Enclosing the natural occupation numbers of HCCNa

HCCNa is linear, in the order H–C–C′–Na along z. It has C–H = 1.08 Å, C–C′ = 1.23 Å and C′–Na = 2.21 Å. Ĥ is the Coulomb Hamiltonian of 10 electrons (14 more are frozen) in 9 orbitals: 6σ² 7σ² 8σ² 2π⁴ of Hartree–Fock (RHF) in cc-pVDZ, and the span of their 4 most occupied MP2 natural virtuals. Its rounded integrals define a finite-basis problem, not the continuum one. Energies are in mEh, with totals counted from E(RHF) = −238.098 Eh. The Fock levels are 6σ −911 (48% on C), 7σ −634 (56% on C), 8σ −379 (78% on C′), 2π −298 (53% on C), 3π 404 (53% on C′), 9σ 532 and 10σ 851 (50% on C). Percentages are uncertified weights of orbitals on atoms and, below, of vectors in excitations i → a of the RHF determinant (only the largest are listed).

ψ is the lowest of 1436 ¹A₁ states (in C₂v), and n₁ ≥ … ≥ n₉ are the eigenvalues of its spin-summed one-electron density matrix. Given sharp floors L under its energy and β under the next level, bound them from the energies E and occupations of trial states φ: the normalized Møller–Plesset wavefunctions through a given order. Bounds are rounded outwards. Widths are taken from the printed bounds; other table entries, intermediate steps and diagnostics use unrounded values.

As an exception, sums of occupations come from their rounded bounds. The margin (±) from Weyl's inequality is rounded up.

The second ¹A₁ level (96% 2π → 3π), rounded down, is β = 244. A verified Cholesky factorization of Ĥ − β plus a rank-one term proves that only ψ lies below it (this step needs the whole matrix, and is not timed below). A converged Temple bound gives L ≈ −116.486. By Eckart, the angle between φ and ψ has sin²θ ≤ (E − L)/(β − L). Half of any orbital's occupation is a probability, sin²α, and no measurement separates two states by more than their angle, so α moves by at most θ. By min–max this holds for each n_k.

Order 2 lies 1.9412 above L, so θ ≤ arcsin √(1.9412/360.486) ≈ 0.07345. Its n₆ = 0.0513 has α = 0.1609, so ψ's lies between 2 sin²(0.1609 − θ) and 2 sin²(0.1609 + θ), in [0.015, 0.108]. Its n₅ = 1.9518 has α = 1.4150, so ψ's lies between 2 sin²(1.4150 − θ) and 2 sin²(1.4150 + θ), in [1.896, 1.987]. Weyl's inequality with the trace distance gives only n₆ = 0.0513 ± 0.147, which does not even prove it positive. The last column divides by the uncertified true n₆ = 0.0621.
φ | dimension | ms to find φ | E − L | θ ≤ | true θ (uncertified) | n₅ of φ | of ψ | n₆ of φ | of ψ | width/n₆
RHF | 1 | <0.1 | 116 | 0.605 | 0.28 | 2 | [1.353, 2] | 0 | [0, 0.647] | 10
order 1 | 78 | 2 | 13.5 | 0.195 | 0.098 | 1.9576 | [1.776, 2] | 0.0445 | [0, 0.229] | 3.7
order 2 | 751 | 3 | 1.94 | 0.0735 | 0.046 | 1.9518 | [1.896, 1.987] | 0.0513 | [0.015, 0.108] | 1.5
order 3 | 1380 | 5 | 0.493 | 0.0370 | 0.025 | 1.9470 | [1.920, 1.969] | 0.0565 | [0.034, 0.084] | 0.81
order 4 | 1436 | 6 | 0.144 | 0.0200 | 0.014 | 1.9443 | [1.930, 1.957] | 0.0592 | [0.046, 0.074] | 0.45
order 6 | 1436 | 8 | 0.0130 | 0.00601 | 0.0041 | 1.9423 | [1.9381, 1.9463] | 0.0613 | [0.0571, 0.0655] | 0.14
order 8 | 1436 | 11 | 0.00114 | 0.00178 | 0.0012 | 1.9417 | [1.9404, 1.9429] | 0.0619 | [0.0606, 0.0632] | 0.042

With order 8's θ ≤ 0.00178:
occupation | φ's natural orbital | in φ | α | in ψ
n₁ | 79% 7σ | 1.9955 | 1.5236 | [1.99519, 1.99588]
n₂ | 84% 6σ | 1.9854 | 1.4852 | [1.9847, 1.9860]
n₃ | 94% 8σ | 1.9731 | 1.4546 | [1.9722, 1.9740]
n₄, n₅ | 100% 2π | 1.9417 | 1.3992 | [1.9404, 1.9429]
n₆, n₇ | 100% 3π | 0.0619 | 0.1768 | [0.0606, 0.0632]
n₈ | 60% 10σ | 0.0208 | 0.1022 | [0.0200, 0.0216]
n₉ | 60% 9σ | 0.0181 | 0.0952 | [0.0173, 0.0188]

The weak occupations, from n₆ on, add up to [0.1585, 0.1668], while 10 less the others gives [0.1583, 0.1672]. Between 0.02 and 1.98, a common rule for choosing active orbitals, lie n₃ to n₇, and n₈ remains undecided. Lowering L by 0.1 would widen n₆ to [0.050, 0.074], by 1 to [0.030, 0.104] and by 10 to [0.0002, 0.2248].

Varying C–H, with new orbitals, order 8 gives:
C–H | E − L | β − L | θ ≤ | n₅ of φ | of ψ | n₆ of φ | of ψ
0.90 Å | 0.00108 | 358 | 0.00174 | 1.9426 (2π) | [1.9414, 1.9438] | 0.0610 (3π) | [0.0598, 0.0623]
1.08 Å | 0.00114 | 360 | 0.00178 | 1.9417 (2π) | [1.9404, 1.9429] | 0.0619 (3π) | [0.0606, 0.0632]
1.30 Å | 0.00120 | 362 | 0.00182 | 1.9398 (2π) | [1.9385, 1.9411] | 0.0637 (3π) | [0.0624, 0.0651]
1.50 Å | 0.00240 | 364 | 0.00257 | 1.9383 (2π) | [1.9364, 1.9401] | 0.0653 (3π) | [0.0634, 0.0672]
1.70 Å | 0.0208 | 298 | 0.00836 | 1.9229 (7σ) | [1.916, 1.930] | 0.0900 (9σ) | [0.083, 0.098]